A lower bound worked in full for BeBr₂, (4e, 4o)

The model geometry is linear, with these bond lengths in Å: each Be–Br 1.95. H is the Coulomb Hamiltonian of 4 electrons in the 4 natural orbitals of a ¹Ag CASSCF/cc-pVDZ solution, with 35 inner orbitals (10 ag, 1 b₁g, 4 b₂g, 4 b₃g, 1 au, 9 b₁u, 3 b₂u, 3 b₃u) kept full.

Orbitals (D2h labels; main atomic weights):
1 (b₂u), 2 (b₃u): π(Be–Br); Br 4p 95%
3 (b₂u), 4 (b₃u): Be 2pπ

With E_pq = Σ_σ a†_pσ a_qσ, and leaving out the constant energy of the nuclei and inner orbitals, H = Σ h_pq E_pq + ½ Σ (pq|rs)(E_pq E_rs − δ_qr E_ps). The integrals below, rounded to whole millihartrees (mEh), define this finite model, whose lower bounds say nothing about the continuum. Those not related to them by permutation symmetry are zero.
h₁₁ = −1257, h₂₂ = −1257, h₃₃ = −786, h₄₄ = −786, h₁₃ = 32, h₂₄ = −32
(11|11) = 288, (22|22) = 288, (33|33) = 312, (44|44) = 312, (11|22) = 265, (11|33) = 270, (11|44) = 255, (22|33) = 255, (22|44) = 270, (33|44) = 289
(12|12) = 12, (13|13) = 40, (14|14) = 5, (23|23) = 5, (24|24) = 40, (34|34) = 12
(11|13) = −13, (11|24) = 9, (12|14) = 2, (12|23) = −2, (12|34) = −7, (13|22) = −9, (13|24) = −30, (13|33) = 20, (13|44) = 17, (14|23) = −5, (14|34) = 2, (22|24) = 13, (23|34) = −2, (24|33) = −17, (24|44) = −20

Enclose its lowest singlet energy E by a trial state and a certificate short enough to check.

Energy bounds are rounded outwards (lower ones down, upper ones up), and floors on eigenvalues and the certificate's constant are rounded down. Gaps come from the printed energies.

The determinant Φ with occupations |2200⟩ has E₀ = 2h₁₁ + 2h₂₂ + (11|11) + (22|22) + 4(11|22) − 2(12|12) = −3416. These orthogonal functions have its spin:
E₃₁E₄₂Φ, with squared norm 4 and coupling to Φ 4(13|24) − 2(14|23) = −110
E₃₁²Φ/2, with coupling to Φ (13|13) = 40, lies −2h₁₁ + 2h₃₃ − (11|11) + (33|33) − 4(11|22) + 4(22|33) + 2(12|12) − 2(23|23) = 940 above it
E₄₂²Φ/2, with coupling to Φ (24|24) = 40
On Φ and these, H − E₀ has the lower triangle [0; −110, 3988; 40, −106, 940; 40, −106, 0, 940]. The coefficients 1, 0.03, −0.04, −0.04 give E ≤ −3416 − 5.894/1.0068 ≤ −3421.85. Full CI, which is numerically exact, gives E ≤ −3422.159, so the correlation energy E₀ − E is 6.159 mEh.

On 4 electrons, H is a sum over pairs of K = (h + h′)/3 + v, where h and h′ act on the pair's two electrons and v is their repulsion. A singlet has on average 3 singlet and 3 triplet pairs. Each costs at least K's lowest eigenvalue for its spin (the D condition). The normalized pair 11 has 2×(−1257)/3 + 288 = −550.0, and 12 has (−1257 − 1257)/3 + 265 ± 12. Here are K's blocks, as rounded lower triangles, each with a floor on its eigenvalues that was proved by exact elimination.
Singlet 11, 13, 22, 24, 33, 44: [−550.0; −3.3, −371.0; 12.0, −2.8, −550.0; 2.8, −12.0, 3.3, −371.0; 40.0, 43.4, 5.0, −2.8, −212.0; 5.0, 2.8, 40.0, −43.4, 12.0, −212.0] ≥ −565.8
Singlet 12, 14, 23, 34: [−561.0; 0.3, −421.0; −0.3, −37.0, −421.0; −35.0, 29.7, −29.7, −223.0] ≥ −564.8
Triplet 12, 14, 23, 34: [−585.0; −3.7, −431.0; −3.7, 23.0, −431.0; −25.0, 25.7, 25.7, −247.0] ≥ −586.9
Triplet 13, 24: [−451.0; −2.0, −451.0] ≥ −453.0
So E ≥ −3×565.8 − 3×586.9 = −3458.1, a gap of 584% of the correlation energy.

Holes give the Q condition. The full shell has the Fock elements F₁₁ = −1257 + 288 + 2×265 − 12 + 2×270 − 40 + 2×255 − 5 = 554, F₂₂ = −1257 + 288 + 2×265 − 12 + 2×255 − 5 + 2×270 − 40 = 554, F₃₃ = −786 + 312 + 2×270 − 40 + 2×255 − 5 + 2×289 − 12 = 1097, F₄₄ = −786 + 312 + 2×255 − 5 + 2×270 − 40 + 2×289 − 12 = 1097, F₁₃ = 55 and F₂₄ = −55, and the energy tr(h + F) = −784. Its 4 holes have −F for h and the same repulsion, and form 3 singlet and 3 triplet pairs.
Singlet 11, 13, 22, 24, 33, 44: [−81.3; −44.3, −240.3; 12.0, −2.8, −81.3; 2.8, −12.0, 44.3, −240.3; 40.0, 2.4, 5.0, −2.8, −419.3; 5.0, 2.8, 40.0, −2.4, 12.0, −419.3] ≥ −435.0
Singlet 12, 14, 23, 34: [−92.3; 29.3, −290.3; −29.3, −37.0, −290.3; −35.0, 0.7, −0.7, −430.3] ≥ −434.1
Triplet 12, 14, 23, 34: [−116.3; 25.3, −300.3; 25.3, 23.0, −300.3; −25.0, −3.3, −3.3, −454.3] ≥ −456.2
Triplet 13, 24: [−320.3; −2.0, −320.3] ≥ −322.4
So E ≥ −784 − 3×435.0 − 3×456.2 = −3457.6, a gap of 575%.

Subtracting squares first does better. Let γ_pq = ⟨E_pq⟩ and Γ_pq,rs = Σ_στ ⟨a†_pσ a†_qτ a_sτ a_rσ⟩ = Γ_qp,sr = Γ_rs,pq in a real state, so that ⟨H⟩ = Σ h_pq γ_pq + ½ Σ (pr|qs) Γ_pq,rs. ‖B‖² is ⟨B†B⟩ summed over any spin components, and P†_pq = a†_p↑a†_q↓ + a†_q↑a†_p↓ (one term if p = q).
s₁ = ‖P†₁₁ + 0.68P†₂₂ + 0.07P†₃₃ + 0.05P†₄₄‖² = 1.4698 − γ₁₁ − 0.4624γ₂₂ − 0.0049γ₃₃ − 0.0025γ₄₄ + 0.5Γ₁₁,₁₁ + 0.2312Γ₂₂,₂₂ + 0.00245Γ₃₃,₃₃ + 0.00125Γ₄₄,₄₄ + 0.68Γ₁₁,₂₂ + 0.07Γ₁₁,₃₃ + 0.05Γ₁₁,₄₄ + 0.0476Γ₂₂,₃₃ + 0.034Γ₂₂,₄₄ + 0.0035Γ₃₃,₄₄
s₂ = ‖E₂₄ − 0.81E₁₃ + 0.09E₄₂ − 0.09E₃₁‖² = 0.0081γ₁₁ + 0.0081γ₂₂ + 0.6561γ₃₃ + γ₄₄ + 0.6642Γ₁₃,₃₁ + 1.0081Γ₂₄,₄₂ + 0.1458Γ₁₁,₃₃ − 0.3258Γ₁₂,₃₄ − 1.6362Γ₁₄,₃₂ + 0.18Γ₂₂,₄₄
s₃ = ‖P†₁₄ + 0.7P†₂₃ + 0.03P†₁₂‖² = 2.9818 − 1.0009γ₁₁ − 0.4909γ₂₂ − 0.49γ₃₃ − γ₄₄ − 0.042γ₁₃ − 0.06γ₂₄ + 0.0009Γ₁₂,₁₂ + 0.0009Γ₁₂,₂₁ + Γ₁₄,₁₄ + Γ₁₄,₄₁ + 0.49Γ₂₃,₂₃ + 0.49Γ₂₃,₃₂ + 0.06Γ₁₂,₁₄ + 0.042Γ₁₂,₂₃ + 0.042Γ₁₂,₃₂ + 0.06Γ₁₂,₄₁ + 1.4Γ₁₄,₂₃ + 1.4Γ₁₄,₃₂
s₄ = ‖P†₁₂ − 0.21P†₂₃ + 0.11P†₁₄ − 0.04P†₃₄‖² = 2.1156 − 1.0121γ₁₁ − 1.0441γ₂₂ − 0.0457γ₃₃ − 0.0137γ₄₄ + 0.4288γ₁₃ − 0.2368γ₂₄ + Γ₁₂,₁₂ + Γ₁₂,₂₁ + 0.0121Γ₁₄,₁₄ + 0.0121Γ₁₄,₄₁ + 0.0441Γ₂₃,₂₃ + 0.0441Γ₂₃,₃₂ + 0.0016Γ₃₄,₃₄ + 0.0016Γ₃₄,₄₃ + 0.22Γ₁₂,₁₄ − 0.42Γ₁₂,₂₃ − 0.42Γ₁₂,₃₂ − 0.08Γ₁₂,₃₄ + 0.22Γ₁₂,₄₁ − 0.08Γ₁₂,₄₃ − 0.0462Γ₁₄,₂₃ − 0.0462Γ₁₄,₃₂ − 0.0088Γ₁₄,₃₄ − 0.0088Γ₁₄,₄₃ + 0.0168Γ₂₃,₃₄ + 0.0168Γ₂₃,₄₃
s₅ = ‖P†₁₁ − 0.19P†₁₃ + 0.06P†₂₄ + 0.06P†₃₃‖² = 1.083 − 1.0361γ₁₁ − 0.0036γ₂₂ − 0.0397γ₃₃ − 0.0036γ₄₄ + 0.4028γ₁₃ + 0.5Γ₁₁,₁₁ + 0.0361Γ₁₃,₁₃ + 0.0361Γ₁₃,₃₁ + 0.0036Γ₂₄,₂₄ + 0.0036Γ₂₄,₄₂ + 0.0018Γ₃₃,₃₃ − 0.38Γ₁₁,₁₃ + 0.12Γ₁₁,₂₄ + 0.06Γ₁₁,₃₃ − 0.0228Γ₁₃,₂₄ − 0.0228Γ₁₃,₃₃ − 0.0228Γ₁₃,₄₂ + 0.0072Γ₂₄,₃₃
s₆ = ‖P†₂₂ + 0.27P†₂₄ + 0.05P†₄₄‖² = 1.1483 − 1.0729γ₂₂ − 0.0754γ₄₄ − 0.567γ₂₄ + 0.5Γ₂₂,₂₂ + 0.0729Γ₂₄,₂₄ + 0.0729Γ₂₄,₄₂ + 0.00125Γ₄₄,₄₄ + 0.54Γ₂₂,₂₄ + 0.05Γ₂₂,₄₄ + 0.027Γ₂₄,₄₄
s₇ = ‖P†₂₃ − 0.71P†₁₄ + 0.29P†₁₂ − 0.01P†₃₄‖² = 3.1766 − 0.5882γ₁₁ − 1.0841γ₂₂ − 1.0001γ₃₃ − 0.5042γ₄₄ − 0.5942γ₁₃ + 0.4318γ₂₄ + 0.0841Γ₁₂,₁₂ + 0.0841Γ₁₂,₂₁ + 0.5041Γ₁₄,₁₄ + 0.5041Γ₁₄,₄₁ + Γ₂₃,₂₃ + Γ₂₃,₃₂ + 0.0001Γ₃₄,₃₄ + 0.0001Γ₃₄,₄₃ − 0.4118Γ₁₂,₁₄ + 0.58Γ₁₂,₂₃ + 0.58Γ₁₂,₃₂ − 0.0058Γ₁₂,₃₄ − 0.4118Γ₁₂,₄₁ − 0.0058Γ₁₂,₄₃ − 1.42Γ₁₄,₂₃ − 1.42Γ₁₄,₃₂ + 0.0142Γ₁₄,₃₄ + 0.0142Γ₁₄,₄₃ − 0.02Γ₂₃,₃₄ − 0.02Γ₂₃,₄₃
s₈ = ‖E₁₃ + 0.81E₂₄ + 0.02E₃₁‖² = 0.0004γ₁₁ + γ₃₃ + 0.6561γ₄₄ + 1.0004Γ₁₃,₃₁ + 0.6561Γ₂₄,₄₂ + 0.04Γ₁₁,₃₃ + 0.0324Γ₁₂,₃₄ + 1.62Γ₁₄,₃₂
s₉ = ‖P†₂₂ − 0.68P†₁₁ + 0.04P†₄₄ − 0.02P†₃₃‖² = 1.4644 − 0.4624γ₁₁ − γ₂₂ − 0.0004γ₃₃ − 0.0016γ₄₄ + 0.2312Γ₁₁,₁₁ + 0.5Γ₂₂,₂₂ + 0.0002Γ₃₃,₃₃ + 0.0008Γ₄₄,₄₄ − 0.68Γ₁₁,₂₂ + 0.0136Γ₁₁,₃₃ − 0.0272Γ₁₁,₄₄ − 0.02Γ₂₂,₃₃ + 0.04Γ₂₂,₄₄ − 0.0008Γ₃₃,₄₄

In ⟨H⟩ − 28s₁ − 134.4s₂ − 33.7s₃ − 25s₄ − 41s₅ − 25.5s₆ − 7s₇ − 10.2s₈ − 11s₉, these coefficients change:
constant: −1.4698×28 − 2.9818×33.7 − 2.1156×25 − 1.083×41 − 1.1483×25.5 − 3.1766×7 − 1.4644×11 ≥ −306.57
γ₁₁: −1257 + 28 − 0.0081×134.4 + 1.0009×33.7 + 1.0121×25 + 1.0361×41 + 0.5882×7 − 0.0004×10.2 + 0.4624×11 ≈ −1119.38
γ₂₂: −1257 + 0.4624×28 − 0.0081×134.4 + 0.4909×33.7 + 1.0441×25 + 0.0036×41 + 1.0729×25.5 + 1.0841×7 + 11 ≈ −1156.4
γ₃₃: −786 + 0.0049×28 − 0.6561×134.4 + 0.49×33.7 + 0.0457×25 + 0.0397×41 + 1.0001×7 − 10.2 + 0.0004×11 ≈ −857.95
γ₄₄: −786 + 0.0025×28 − 134.4 + 33.7 + 0.0137×25 + 0.0036×41 + 0.0754×25.5 + 0.5042×7 − 0.6561×10.2 + 0.0016×11 ≈ −887.36
γ₁₃: 64 + 0.042×33.7 − 0.4288×25 − 0.4028×41 + 0.5942×7 = 42.34
γ₂₄: −64 + 0.06×33.7 + 0.2368×25 + 0.567×25.5 − 0.4318×7 ≈ −44.62
Γ₁₁,₁₁: 144 − 0.5×28 − 0.5×41 − 0.2312×11 ≈ 106.96
Γ₁₂,₁₂: 265 − 0.0009×33.7 − 25 − 0.0841×7 ≈ 239.38
Γ₁₂,₂₁: 12 − 0.0009×33.7 − 25 − 0.0841×7 ≈ −13.62
Γ₁₃,₁₃: 270 − 0.0361×41 ≈ 268.52
Γ₁₃,₃₁: 40 − 0.6642×134.4 − 0.0361×41 − 1.0004×10.2 ≈ −60.95
Γ₁₄,₁₄: 255 − 33.7 − 0.0121×25 − 0.5041×7 ≈ 217.47
Γ₁₄,₄₁: 5 − 33.7 − 0.0121×25 − 0.5041×7 ≈ −32.53
Γ₂₂,₂₂: 144 − 0.2312×28 − 0.5×25.5 − 0.5×11 ≈ 119.28
Γ₂₃,₂₃: 255 − 0.49×33.7 − 0.0441×25 − 7 ≈ 230.38
Γ₂₃,₃₂: 5 − 0.49×33.7 − 0.0441×25 − 7 ≈ −19.62
Γ₂₄,₂₄: 270 − 0.0036×41 − 0.0729×25.5 ≈ 267.99
Γ₂₄,₄₂: 40 − 1.0081×134.4 − 0.0036×41 − 0.0729×25.5 − 0.6561×10.2 ≈ −104.19
Γ₃₃,₃₃: 156 − 0.00245×28 − 0.0018×41 − 0.0002×11 ≈ 155.86
Γ₃₄,₃₄: 289 − 0.0016×25 − 0.0001×7 ≈ 288.96
Γ₃₄,₄₃: 12 − 0.0016×25 − 0.0001×7 ≈ 11.96
Γ₄₄,₄₄: 156 − 0.00125×28 − 0.00125×25.5 − 0.0008×11 ≈ 155.92
Γ₁₁,₁₃: −26 + 0.38×41 = −10.42
Γ₁₁,₂₂: 12 − 0.68×28 + 0.68×11 = 0.44
Γ₁₁,₂₄: 4 − 0.12×41 = −0.92
Γ₁₁,₃₃: 40 − 0.07×28 − 0.1458×134.4 − 0.06×41 − 0.04×10.2 − 0.0136×11 ≈ 15.43
Γ₁₁,₄₄: 5 − 0.05×28 + 0.0272×11 ≈ 3.9
Γ₁₂,₁₄: 18 − 0.06×33.7 − 0.22×25 + 0.4118×7 ≈ 13.36
Γ₁₂,₂₃: −4 − 0.042×33.7 + 0.42×25 − 0.58×7 ≈ 1.02
Γ₁₂,₃₂: −18 − 0.042×33.7 + 0.42×25 − 0.58×7 ≈ −12.98
Γ₁₂,₃₄: −60 + 0.3258×134.4 + 0.08×25 + 0.0058×7 − 0.0324×10.2 ≈ −14.5
Γ₁₂,₄₁: 4 − 0.06×33.7 − 0.22×25 + 0.4118×7 ≈ −0.64
Γ₁₂,₄₃: −10 + 0.08×25 + 0.0058×7 ≈ −7.96
Γ₁₃,₂₄: −14 + 0.0228×41 ≈ −13.07
Γ₁₃,₃₃: 40 + 0.0228×41 ≈ 40.93
Γ₁₃,₄₂: −10 + 0.0228×41 ≈ −9.07
Γ₁₄,₂₃: −14 − 1.4×33.7 + 0.0462×25 + 1.42×7 ≈ −50.09
Γ₁₄,₃₂: −60 + 1.6362×134.4 − 1.4×33.7 + 0.0462×25 + 1.42×7 − 1.62×10.2 ≈ 107.3
Γ₁₄,₃₄: 34 + 0.0088×25 − 0.0142×7 ≈ 34.12
Γ₁₄,₄₃: 4 + 0.0088×25 − 0.0142×7 ≈ 4.12
Γ₂₂,₂₄: 26 − 0.54×25.5 = 12.23
Γ₂₂,₃₃: 5 − 0.0476×28 + 0.02×11 ≈ 3.89
Γ₂₂,₄₄: 40 − 0.034×28 − 0.18×134.4 − 0.05×25.5 − 0.04×11 ≈ 13.14
Γ₂₃,₃₄: −4 − 0.0168×25 + 0.02×7 = −4.28
Γ₂₃,₄₃: −34 − 0.0168×25 + 0.02×7 = −34.28
Γ₂₄,₃₃: −4 − 0.0072×41 ≈ −4.3
Γ₂₄,₄₄: −40 − 0.027×25.5 ≈ −40.69
Γ₃₃,₄₄: 12 − 0.0035×28 + 0.0008×11 ≈ 11.91
Sharing each, unrounded, among its equal moments gives new integrals, and a new K.
Singlet 11, 13, 22, 24, 33, 44: [−532.34; 2.61, −451.54; 0.44, −2.83, −532.38; −0.65, −11.07, −1.87, −517.45; 15.43, 38.92, 3.89, −3.04, −260.26; 3.90, 2.83, 13.14, −39.29, 11.91, −279.73] ≥ −533.34
Singlet 12, 14, 23, 34: [−532.83; −1.08, −483.98; 1.08, 28.61, −460.68; −11.23, 26.18, −26.72, −280.85] ≥ −533.34
Triplet 12, 14, 23, 34: [−505.59; −0.44, −418.91; −0.06, −78.69, −421.45; −3.27, 22.06, 22.44, −304.77] ≥ −505.67
Triplet 13, 24: [−329.64; −2.00, −309.07] ≥ −329.84
So E ≥ −306.57 − 3×533.34 − 3×505.67 = −3423.60, a gap of 23%, and with the short trial state −3423.60 ≤ E ≤ −3421.85.

What each square buys, with the weights optimized afresh each time:
square | E ≥ with those up to it | E ≥ with all but it
s₁ | −3440.8 | −3446.4
s₂ | −3433.2 | −3434.4
s₃ | −3429.6 | −3424.3
s₄ | −3427.8 | −3428.7
s₅ | −3426.3 | −3424.9
s₆ | −3423.4 | −3425.4
s₇ | −3423.4 | −3423.4
s₈ | −3423.4 | −3423.4
s₉ | −3423.3 | −3423.4

A semidefinite program over all squares of aa, a†a† and a†a (DQG) certifies −3422.183 (a gap of 0.39%, in 0.08 s). Adding T1 and T2′, the sums of two squares of cubic operators whose three-electron terms cancel, gives −3422.162 (a gap of 0.049%, in 0.2 s).